Second-order bounds on the occupation of π₆ in acetylacetone enol

Acetylacetone enol, C₅H₈O₂, has the SMILES C/C(O)=C/C(C)=O, whose order numbers its heavy atoms. Its heavy atoms are held planar, with these (x, y, z) in Å and their images under x → −x: C1 (0, −0.36, −2.53), C2 (0, 0.31, −1.19), O3 (0, 1.63, −1.25), C4 (0, −0.37, 0.01), C5 (0, 0.36, 1.26), C6 (0, −0.41, 2.57), O7 (0, 1.61, 1.29), H on C1 (0, −1.45, −2.43), H on C1 (−0.88, −0.05, −3.10), H on O3 (0, 1.95, −0.29), H on C6 (0, −1.49, 2.43), H on C6 (0.88, −0.12, 3.15). The other hydrogens lie on the outer bisectors, with C–H = 1.09 Å. π means odd in x. Ĥ is the Coulomb Hamiltonian of 8 of its 10 valence π electrons (46 electrons in all are frozen) in 8 orbitals: π₂² π₃² π₄² π₅² of Hartree–Fock (RHF) in cc-pVDZ, and the 4 virtual π combinations closest to the STO-3G space. Its rounded integrals define a finite-basis problem, not the continuum one. Energies are in Eh, with totals counted from E(RHF) = −343.752 Eh. The Fock levels are π₂ −0.594 (34% each on C6 and H), π₃ −0.543 (40% on O3), π₄ −0.496 (47% on O7), π₅ −0.344 (56% on C4), π₆ 0.176 (37% on C2), π₇ 0.349 (31% on C4), π₈ 0.635 (49% on H) and π₉ 0.643 (48% on H). Percentages are uncertified weights of orbitals on atoms (all H together) and, below, of vectors in excitations i → a of the RHF determinant (only the largest are listed).

ψ is the lowest of 1764 ¹A′ states (in Cs), and A is the occupation of π₆, the number of electrons in that orbital. Operators are projected on these states. Enclose ⟨A⟩ in ψ with a width quadratic in the error of the trial states φ: configuration interaction truncated by excitation rank. A sharp floor under the second level may be used. Bounds are rounded outwards. Widths are taken from the printed bounds; other table entries, intermediate steps and diagnostics use unrounded values.

As exceptions, shares of the width and ratios quoted in the text come from the printed numbers. The bound s on the sine of φ's angle to ψ is rounded up.

The one-electron matrix of A has the rounded eigenvalues 0 (×7), 1. Filling the unrounded ones from either end with 4 pairs gives A₋ = 0 ≤ A ≤ A₊ = 2. The second ¹A′ level (89% π₅ → π₆), rounded down, is β = 0.248. A verified Cholesky factorization of Ĥ − β plus a rank-one term proves that only ψ lies below it (this step needs the whole matrix, and is not timed below). Let E and a be the means in φ, r = (Ĥ − E)φ, σ = ‖r‖ and f = (A − a)φ. By Temple and Eckart, the sine of φ's angle to ψ is at most s = σ/√(σ² + (β − E)²).

For x ⊥ φ, subtracting [Ĥ, |x⟩⟨φ| − |φ⟩⟨x|] from A leaves ⟨A⟩ unchanged since ψ is an eigenstate (the hypervirial theorem). In φ, the mean becomes a′ = a − 2⟨r, x⟩ and the spread ρ = ‖f − Kx‖, where K is Ĥ − E projected off φ. Splitting ψ along and across φ then puts ⟨A⟩ between a′ ∓ 2sρ + s²(A∓ − a′ ∓ 2σ‖x‖), and solving Kx ≈ f removes the term linear in s.

CISDTQ5 has E = −0.0398 and σ = 0.004417, so s = 0.004417/√(0.004417² + 0.2878²) ≈ 0.0154. It has a = 0.045366, ‖f‖ = 0.2669 and ⟨r, f⟩ = 0. On f, K has mean 0.76542 and root mean square 0.82934, so the best multiple is x = (0.76542/0.82934²) f = 1.11 f, with ρ = 0.2669×√(1 − (0.76542/0.82934)²) ≈ 0.103. With x minimizing ρ among m vectors f, Kf, …:
m | ms | ρ | ‖x‖ | a′ | 2sρ | lower | upper
0 | – | 0.267 | 0 | 0.045366 | 0.00819 | 0.037 | 0.055
1 | 7 | 0.103 | 0.297 | 0.045366 | 0.00315 | 0.0422 | 0.0490
2 | 14 | 0.0621 | 0.392 | 0.045435 | 0.00191 | 0.0435 | 0.0479
4 | 20 | 0.0238 | 0.476 | 0.045380 | 0.000731 | 0.0446 | 0.0466
8 | 28 | 0.00414 | 0.503 | 0.045386 | 0.000127 | 0.04524 | 0.04598
16 | 40 | 6.64×10⁻⁵ | 0.504 | 0.045387 | 2.04×10⁻⁶ | 0.04537 | 0.04585

At m = 16 the bounds are 0.045387 − 2.04×10⁻⁶ − 0.000235×(0.045 + 0.0045) and 0.045387 + 2.04×10⁻⁶ + 0.000235×(1.955 + 0.0045). The two terms in ρ are then 0.85% of the width, against 91% at m = 0. The last x is 27% π₅ → π₆, 27% π₅² → π₆² and 9.3% π₄ → π₆, and its largest contributions to a′ − a are 1.0×10⁻⁵ (π₂² π₄² π₅² → π₆² π₇² π₉²) and 1.6×10⁻⁶ (π₃² π₄² π₅² → π₆² π₇² π₈²).

Diagonalization gives 0.0453892, from which these errors are counted. Each row uses the first m within 15% of its best width, and the last column divides its width by 0.0454, the distance from RHF's 0 to the uncertified true 0.0454 (A₋ or A₊ marks a bound no better than that):
φ | dimension | σ | s | error of a | of the last a′ | width at m = 0 | m used | lower | upper | relative width
RHF | 1 | 0.210 | 0.647 | −0.045 | −0.045 | 0.84 | 0 | A₋ | 0.84 | 19
CISD | 153 | 0.0511 | 0.176 | −0.0046 | −0.0011 | 0.20 | 8 | 0.039 | 0.108 | 1.5
CISDT | 569 | 0.0455 | 0.157 | −0.0031 | −0.00074 | 0.18 | 8 | 0.041 | 0.096 | 1.2
CISDTQ | 1195 | 0.00614 | 0.0214 | −4.8×10⁻⁵ | −5.1×10⁻⁶ | 0.025 | 16 | 0.04535 | 0.04628 | 0.020
CISDTQ5 | 1611 | 0.00442 | 0.0154 | −2.3×10⁻⁵ | −2.7×10⁻⁶ | 0.018 | 16 | 0.04537 | 0.04585 | 0.011
CISDTQ56 | 1747 | 0.000281 | 0.000977 | −7.0×10⁻⁸ | <10⁻⁸ | 0.0012 | 16 | 0.0453890 | 0.0453913 | 5.1×10⁻⁵

For RHF the commutator gains less than 15%. From CISD to CISDTQ56, s falls 180-fold, the plain width 170-fold and the corrected one 30000-fold. The largest changes of occupation from RHF are π₂ −0.014, π₄ −0.030, π₅ −0.037, π₆ +0.045 and π₇ +0.027 (uncertified).

Changing C4–C5 from 1.45 Å (moving its two sides rigidly), with new orbitals, CISDTQ56 gives:
C4–C5 | RHF | range | s | m | ρ | a′ | lower | upper
1.30 Å | 0 | [0, 2] | 0.00088 | 16 | 5.9×10⁻⁵ | 0.0382947 | 0.0382945 | 0.0382963
1.60 Å | 0 | [0, 2] | 0.0011 | 16 | 4.6×10⁻⁵ | 0.0507305 | 0.0507303 | 0.0507327
1.70 Å | 0 | [0, 2] | 0.0011 | 16 | 4.1×10⁻⁵ | 0.0531951 | 0.0531949 | 0.0531973

So ⟨A⟩ rises at each step from 1.30 Å to 1.70 Å.